# A lower bound from local energies: the π electrons of the molecule OC=CF

The molecule C₂H₃FO (SMILES OC=CF, with its heavy atoms numbered from the left). Bond lengths in Å: C2–C3 1.33. We keep 6 electrons in 4 atom-centred combinations of RHF/6-31G orbitals, and freeze the other 26. They are 1 = p(O), 2 = p(C2), 3 = p(C3), 4 = p(F). Only the Coulomb integrals (pp|qq) are kept, and the mean field of the others is included in h. Off-diagonal elements of h that are smaller than 30 millihartree are dropped.

H = Σ h_pq E_pq + ½ Σ (pq|rs) (E_pq E_rs − δ_qr E_ps), where E_pq = a†_p↑ a_q↑ + a†_p↓ a_q↓. It is defined by these rounded integrals, in units of 5 millihartree, with h_pq = h_qp and (pq|rs) = (qp|rs) = (rs|pq). Any others are zero.
h11 = −440, h22 = −374, h33 = −381, h44 = −499, h12 = −26, h23 = −31, h34 = −23
(11|11) = 159, (11|22) = 68, (11|33) = 42, (11|44) = 37, (22|22) = 127, (22|33) = 67, (22|44) = 43, (33|33) = 125, (33|44) = 68, (44|44) = 184

Proved bounds are rounded outwards, and the gaps between them come from the printed numbers. Means, estimates and other approximate numbers below are rounded one at a time, so a list of them can miss its exact total in the last digit, and one that shows as zero may just be small. The bounds and gains that are used to compare choices come from unrounded coefficients, so a proof with rounded ones can differ from them. Choices that are combined are tuned again together, so their gains do not simply add.

The aim is to bound the lowest energy E with three up and three down electrons from below, using only a guess at the sizes of the ground state's amplitudes.

## A trial state

For an upper bound use a Gutzwiller state ψ. Start from the determinant with these molecular orbitals, given as unnormalized combinations of orbitals 1 to 4:
two electrons in each of (0, −1, 1, 10), (20, 3, −2, 0) and (0, 3, 4, 0)
Expand it in occupations of the original orbitals, and multiply each term by g_p for every doubly occupied p, with g = (0.7, 0.75, 0.55, 0.8).
Let z1 be the number of electrons in orbital 1 minus one, m1 its up electrons minus its down electrons, and so on. Summing exactly over the determinants of ψ gives, after rounding,
⟨z⟩ ≈ (0.93, −0.01, 0.12, 0.97)
⟨z²⟩ ≈ (0.93, 0.32, 0.32, 0.97)
The off-diagonal elements of h contribute −75.218 to its energy and the rest of H −1608.292, both rounded up, so E ≤ −1683.51.

## One square for each pair of determinants

Choose any positive number u_I for each determinant I. If H connects I and J by the element t, take the vector v = u_J |I⟩ ± u_I |J⟩, with the sign of t. The nonnegative operator |t| v v†/(u_I u_J) has that same element, and has |t| u_J/u_I and |t| u_I/u_J on its diagonal. Subtracting one of these for every such pair leaves a diagonal operator, with the values
e_I = H_II − Σ_J |H_IJ| u_J/u_I, summed over J ≠ I.
So E is at least the lowest of these local energies, which is Barta's inequality. The off-diagonal elements of H are the h_pq, for an electron that moves between p and q. Measure the local energies from −1633, the lowest H_II, and write a determinant by what each orbital holds.

Taking every u = 1 gives Gershgorin's bound.

The lowest local energies are those of these determinants, and of any with the same sum:
|2↑↓2⟩: 0 − 2·31 − 26 − 23 = −111
|2022⟩: 49 − 2·31 − 2·26 = −65
|2202⟩: 69 − 2·31 − 2·23 = −39
So E ≥ −1633 − 111 = −1744. The mean local energy, weighted by u², is about 37.31.
That mean is the energy of u itself when the signs are ignored, so no choice of u can give a bound above it.

## Improving the guess

Raising u for a determinant raises its own local energy and lowers its neighbours'. So u should grow where the local energy is lowest. Take u to be a product of factors g^f, like a Jastrow factor, where each f is a simple function of the occupations. These are the families to try:
- each orbital's charge: z1, z2, z3, z4
- Gutzwiller factors: z1², z2², z3², z4²
- spins across the strong hops: m1 m2, m2 m3, m3 m4
- charges across the strong hops: z1 z2, z2 z3, z3 z4
- both ends of a strong hop charged: z1² z2², z2² z3², z3² z4²
- other pairs of charges: z1 z3, z1 z4, z2 z4
A family is promising if it accounts for much of the variation in the local energy. So each round shows the share of its variance, weighted by u², that a least-squares fit gains from the family. But the bound depends only on the lowest local energies, so a family helps only if it tells those determinants from their neighbours. The last column is the lowest local energy with that family added, when all the g are tuned to make it highest (computed, not proved). We take the best by that column, for up to four rounds. After each choice we tune the g with a preference for values near 1, round them, and then adjust them in steps of 0.01 to raise the bound. That preference, as well as the rounding, can leave the bound below the value in the table.

## Round 1

| family | share of the variance | lowest local energy |
| --- | --- | --- |
| each orbital's charge | 84% | −72.4 |
| Gutzwiller factors | 45% | −58.7 |
| spins across the strong hops | 29% | −72.8 |
| charges across the strong hops | 64% | −86.7 |
| both ends of a strong hop charged | 32% | −86.1 |
| other pairs of charges | 86% | −74.2 |

Take Gutzwiller factors. Tuning, rounding and adjusting the g gives
u = 2.78^(z1²) · 0.81^(z2²) · 0.91^(z3²) · 3.65^(z4²)

The lowest local energies are those of these determinants, and of any with the same sum, where the ratios are shown rounded:
|2↑↓2⟩: 0 − 62·0.737100 − 26·0.291367 − 23·0.249315 ≈ −59.01
|↑2↓2⟩: 71 − 26·3.4321 − 31·1.1235 − 23·0.2493 ≈ −58.80
|↑↓22⟩: 86 − 52·2.252 − 31·0.890 ≈ −58.69
So E ≥ −1633 − 59.01 = −1692.01. The mean local energy, weighted by u², is about 26.50.

## Round 2

| family | share of the variance | lowest local energy |
| --- | --- | --- |
| each orbital's charge | 62% | −53.6 |
| spins across the strong hops | 0% | −58.1 |
| charges across the strong hops | 61% | −53.5 |
| both ends of a strong hop charged | 0% | −58.1 |
| other pairs of charges | 60% | −51.6 |

Take other pairs of charges. Tuning, rounding and adjusting the g gives
u = 1.29^(z1²) · 0.77^(z2²) · 0.82^(z3²) · 2.24^(z4²) · 1.61^(z1 z3) · 3.02^(z1 z4) · 1.41^(z2 z4)

The lowest local energies are those of these determinants, and of any with the same sum, where the ratios are shown rounded:
|2022⟩: 49 − 62·1.387 − 52·0.292 ≈ −52.18
|2202⟩: 69 − 62·1.80843 − 46·0.20584 ≈ −52.59
|2↑2↓⟩: 93 − 23·5.124 − 31·0.583 − 26·0.371 ≈ −52.57
So E ≥ −1633 − 52.6 = −1685.6. The mean local energy, weighted by u², is about −50.49.

## Round 3

| family | share of the variance | lowest local energy |
| --- | --- | --- |
| each orbital's charge | 40% | −51.2 |
| spins across the strong hops | 30% | −51.3 |
| charges across the strong hops | 40% | −51.2 |
| both ends of a strong hop charged | 30% | −51.3 |

None of these beats the previous table's best by more than 2 millihartree, so stop.

## Where the slack is

The bound is about 2.09 below the upper bound. In ψ the squares account for 0.88 of that, and local energies above the lowest for 1.21. A perfect u would make all the local energies equal, and give about −1684.23 (computed, not proved), which is the lowest energy if every off-diagonal element of H is made negative. That is E itself, to these digits, so the fermions' signs cost nothing here.

## Result

So −1685.60 ≤ E ≤ −1683.51 is proved for this Hamiltonian. The window is 2.09 wide (about 10 millihartree). Diagonalizing in floating point gives E ≈ −1684.23, which isn't part of the proof.

# The same method for the π electrons of the molecule OC=CF with its O–C2 bond stretched to 1.60 Å

The molecule C₂H₃FO (SMILES OC=CF, with its heavy atoms numbered from the left), with its O–C2 bond stretched from 1.35 to 1.60 Å. Bond lengths in Å: C2–C3 1.33. We keep 6 electrons in 4 atom-centred combinations of RHF/6-31G orbitals, and freeze the other 26. They are 1 = p(O), 2 = p(C2), 3 = p(C3), 4 = p(F). Only the Coulomb integrals (pp|qq) are kept, and the mean field of the others is included in h. Off-diagonal elements of h that are smaller than 30 millihartree are dropped.

H = Σ h_pq E_pq + ½ Σ (pq|rs) (E_pq E_rs − δ_qr E_ps), where E_pq = a†_p↑ a_q↑ + a†_p↓ a_q↓. It is defined by these rounded integrals, in units of 5 millihartree, with h_pq = h_qp and (pq|rs) = (qp|rs) = (rs|pq). Any others are zero.
h11 = −423, h22 = −360, h33 = −374, h44 = −494, h12 = −16, h23 = −30, h34 = −23
(11|11) = 156, (11|22) = 60, (11|33) = 39, (11|44) = 35, (22|22) = 125, (22|33) = 67, (22|44) = 43, (33|33) = 126, (33|44) = 68, (44|44) = 184

The aim is to bound the lowest energy E with three up and three down electrons from below, using only a guess at the sizes of the ground state's amplitudes.

## A trial state

For an upper bound use a Gutzwiller state ψ. Start from the determinant with these molecular orbitals, given as unnormalized combinations of orbitals 1 to 4:
two electrons in each of (0, −1, 1, 10), (10, 1, −1, 0) and (0, 20, 19, 0)
Expand it in occupations of the original orbitals, and multiply each term by g_p for every doubly occupied p, with g = (0.85, 0.6, 0.7, 0.75).
Summing exactly over the determinants of ψ gives, after rounding,
⟨z⟩ ≈ (0.97, 0.02, 0.05, 0.96)
⟨z²⟩ ≈ (0.97, 0.31, 0.31, 0.96)
The off-diagonal elements of h contribute −67.239 to its energy and the rest of H −1577.979, both rounded up, so E ≤ −1645.21.

## One square for each pair of determinants

The off-diagonal elements of H are the h_pq, for an electron that moves between p and q. Measure the local energies from −1601, the lowest H_II, and write a determinant by what each orbital holds.

Taking every u = 1 gives Gershgorin's bound.

The lowest local energies are those of these determinants, and of any with the same sum:
|2↑↓2⟩: 0 − 2·30 − 23 − 16 = −99
|2022⟩: 53 − 2·30 − 2·16 = −39
|2202⟩: 64 − 2·30 − 2·23 = −42
So E ≥ −1601 − 99 = −1700. The mean local energy, weighted by u², is about 50.94.

## Improving the guess

Take u to be a product of factors g^f, like a Jastrow factor, where each f is a simple function of the occupations. These are the families to try:
- each orbital's charge: z1, z2, z3, z4
- Gutzwiller factors: z1², z2², z3², z4²
- spins across the strong hops: m1 m2, m2 m3, m3 m4
- charges across the strong hops: z1 z2, z2 z3, z3 z4
- both ends of a strong hop charged: z1² z2², z2² z3², z3² z4²
- other pairs of charges: z1 z3, z1 z4, z2 z4
The last column is the lowest local energy with that family added, when all the g are tuned to make it highest (computed, not proved).

## Round 1

| family | share of the variance | lowest local energy |
| --- | --- | --- |
| each orbital's charge | 84% | −66.5 |
| Gutzwiller factors | 45% | −47.5 |
| spins across the strong hops | 29% | −59.7 |
| charges across the strong hops | 64% | −73.7 |
| both ends of a strong hop charged | 32% | −72.3 |
| other pairs of charges | 88% | −67.1 |

Take Gutzwiller factors. Tuning, rounding and adjusting the g gives
u = 4.23^(z1²) · 0.81^(z2²) · 0.81^(z3²) · 3.8^(z4²)

The lowest local energies are those of these determinants, and of any with the same sum, where the ratios are shown rounded:
|2022⟩: 53 − 60·1.52416 − 32·0.29186 ≈ −47.79
|↑↓22⟩: 92 − 32·3.4263 − 30·1.0000 ≈ −47.64
|22↑↓⟩: 124 − 46·3.078 − 30·1.000 ≈ −47.59
So E ≥ −1601 − 47.79 = −1648.79. The mean local energy, weighted by u², is about 29.77.

## Round 2

| family | share of the variance | lowest local energy |
| --- | --- | --- |
| each orbital's charge | 63% | −46.6 |
| spins across the strong hops | 0% | −47.3 |
| charges across the strong hops | 63% | −46.1 |
| both ends of a strong hop charged | 0% | −47.3 |
| other pairs of charges | 63% | −44.9 |

Take other pairs of charges. Tuning, rounding and adjusting the g gives
u = 1.97^(z1²) · 0.78^(z2²) · 0.8^(z3²) · 1.83^(z4²) · 1.54^(z1 z3) · 3.41^(z1 z4) · 1.48^(z2 z4)

The lowest local energies are those of these determinants, and of any with the same sum, where the ratios are shown rounded:
|2202⟩: 64 − 60·1.6675 − 46·0.2084 ≈ −45.64
|↑↓22⟩: 92 − 16·5.452 − 30·1.443 − 16·0.433 ≈ −45.45
|2↑2↓⟩: 94 − 23·5.0652 − 30·0.6331 − 16·0.2571 ≈ −45.61
So E ≥ −1601 − 45.64 = −1646.64. The mean local energy, weighted by u², is about −44.25.

## Round 3

| family | share of the variance | lowest local energy |
| --- | --- | --- |
| each orbital's charge | 36% | −44.7 |
| spins across the strong hops | 36% | −44.7 |
| charges across the strong hops | 36% | −44.7 |
| both ends of a strong hop charged | 36% | −44.7 |

None of these beats the previous table's best by more than 2 millihartree, so stop.

## Where the slack is

The bound is about 1.43 below the upper bound. In ψ the squares account for 0.62 of that, and local energies above the lowest for 0.80. Rounding accounts for the remaining 0.01. A perfect u would make all the local energies equal, and give about −1645.74 (computed, not proved), which is the lowest energy if every off-diagonal element of H is made negative. That is E itself, to these digits, so the fermions' signs cost nothing here.

## Result

So −1646.64 ≤ E ≤ −1645.21 is proved for this Hamiltonian. The window is 1.43 wide (about 7.2 millihartree). Diagonalizing in floating point gives E ≈ −1645.74, which isn't part of the proof.

# The same method for the π electrons of the molecule OC=CF with its O–C2 bond stretched to 3.45 Å

The molecule C₂H₃FO (SMILES OC=CF, with its heavy atoms numbered from the left), with its O–C2 bond stretched from 1.35 to 3.45 Å. Bond lengths in Å: C2–C3 1.33. We keep 6 electrons in 4 atom-centred combinations of RHF/6-31G orbitals, and freeze the other 26. They are 1 = p(O), 2 = p(C2), 3 = p(C3), 4 = p(F). Only the Coulomb integrals (pp|qq) are kept, and the mean field of the others is included in h. Off-diagonal elements of h that are smaller than 30 millihartree are dropped.

H = Σ h_pq E_pq + ½ Σ (pq|rs) (E_pq E_rs − δ_qr E_ps), where E_pq = a†_p↑ a_q↑ + a†_p↓ a_q↓. It is defined by these rounded integrals, in units of 5 millihartree, with h_pq = h_qp and (pq|rs) = (qp|rs) = (rs|pq). Any others are zero.
h11 = −351, h22 = −308, h33 = −346, h44 = −473, h23 = −30, h34 = −23
(11|11) = 156, (11|22) = 30, (11|33) = 24, (11|44) = 24, (22|22) = 124, (22|33) = 66, (22|44) = 43, (33|33) = 128, (33|44) = 69, (44|44) = 185

The aim is to bound the lowest energy E with three up and three down electrons from below, using only a guess at the sizes of the ground state's amplitudes.

## A trial state

For an upper bound use a Gutzwiller state ψ. Start from the determinant with these molecular orbitals, given as unnormalized combinations of orbitals 1 to 4:
two electrons in each of (0, −1, 1, 10), (1, 0, 0, 0) and (0, 20, 12, 1)
Expand it in occupations of the original orbitals, and multiply each term by g_p for every doubly occupied p, with g = (1, 0.4, 0.95, 0.65).
Summing exactly over the determinants of ψ gives, after rounding,
⟨z⟩ ≈ (1.00, 0.07, −0.01, 0.94)
⟨z²⟩ ≈ (1.00, 0.28, 0.30, 0.94)
The off-diagonal elements of h contribute −63.089 to its energy and the rest of H −1445.789, both rounded up, so E ≤ −1508.87.

## One square for each pair of determinants

The off-diagonal elements of H are the h_pq, for an electron that moves between p and q. Measure the local energies from −1467, the lowest H_II, and write a determinant by what each orbital holds.

Taking every u = 1 gives Gershgorin's bound.

The lowest local energies are those of these determinants, and of any with the same sum:
|2↑↓2⟩: 0 − 2·30 − 23 = −83
|2202⟩: 56 − 2·30 − 2·23 = −50
|2022⟩: 64 − 2·30 = 4
So E ≥ −1467 − 83 = −1550. The mean local energy, weighted by u², is about 74.56.

## Improving the guess

Take u to be a product of factors g^f, like a Jastrow factor, where each f is a simple function of the occupations. These are the families to try:
- each orbital's charge: z1, z2, z3, z4
- Gutzwiller factors: z1², z2², z3², z4²
- spins across the strong hops: m2 m3, m3 m4
- charges across the strong hops: z2 z3, z3 z4
- both ends of a strong hop charged: z2² z3², z3² z4²
- other pairs of charges: z1 z2, z1 z3, z1 z4, z2 z4
The last column is the lowest local energy with that family added, when all the g are tuned to make it highest (computed, not proved).

## Round 1

| family | share of the variance | lowest local energy |
| --- | --- | --- |
| each orbital's charge | 84% | −64.2 |
| Gutzwiller factors | 45% | −46.6 |
| spins across the strong hops | 28% | −55.1 |
| charges across the strong hops | 65% | −63.7 |
| both ends of a strong hop charged | 33% | −72.5 |
| other pairs of charges | 91% | −64.1 |

Take Gutzwiller factors. Tuning, rounding and adjusting the g gives
u = 0.88^(z2²) · 0.79^(z3²) · 3.65^(z4²)

The lowest local energies are those of these determinants, and of any with the same sum, where the ratios are shown rounded:
|2↑↓2⟩: 0 − 60·0.69520 − 23·0.21644 ≈ −46.69
|2↑2↓⟩: 93 − 23·4.620 − 30·1.114 ≈ −46.68
|22↑↓⟩: 113 − 46·2.8835 − 30·0.8977 ≈ −46.57
So E ≥ −1467 − 46.7 = −1513.7. The mean local energy, weighted by u², is about 54.67.

## Round 2

| family | share of the variance | lowest local energy |
| --- | --- | --- |
| each orbital's charge | 62% | −42.0 |
| spins across the strong hops | 0% | −46.6 |
| charges across the strong hops | 61% | −42.3 |
| both ends of a strong hop charged | 0% | −46.6 |
| other pairs of charges | 61% | −42.0 |

Take each orbital's charge. Tuning, rounding and adjusting the g gives
u = 0.65^(z2²) · 0.96^(z3²) · 1.49^(z4²) · 0.72^(z2) · 0.66^(z3) · 2.09^(z4)

The lowest local energies are those of these determinants, and of any with the same sum, where the ratios are shown rounded:
|2↑↓2⟩: 0 − 30·0.681 − 30·0.572 − 23·0.203 ≈ −42.26
|2202⟩: 56 − 60·1.4690 − 46·0.2208 ≈ −42.30
|2↑2↓⟩: 93 − 23·4.9149 − 30·0.7386 ≈ −42.20
So E ≥ −1467 − 42.3 = −1509.3. The mean local energy, weighted by u², is about −0.78.

## Round 3

| family | share of the variance | lowest local energy |
| --- | --- | --- |
| spins across the strong hops | 0% | −42.0 |
| charges across the strong hops | 0% | −42.0 |
| both ends of a strong hop charged | 0% | −42.0 |
| other pairs of charges | 0% | −42.0 |

None of these beats the previous table's best by more than 2 millihartree, so stop.

## Where the slack is

The bound is about 0.43 below the upper bound. In ψ the squares account for 0.18 of that, and local energies above the lowest for 0.24. Rounding accounts for the remaining 0.01. A perfect u would give about −1509.00 (computed, not proved), which is the lowest energy if every off-diagonal element of H is made negative. That is E itself, to these digits, so the fermions' signs cost nothing here.

## Result

So −1509.30 ≤ E ≤ −1508.87 is proved for this Hamiltonian. The window is 0.43 wide (about 2.1 millihartree). Diagonalizing in floating point gives E ≈ −1509.00, which isn't part of the proof.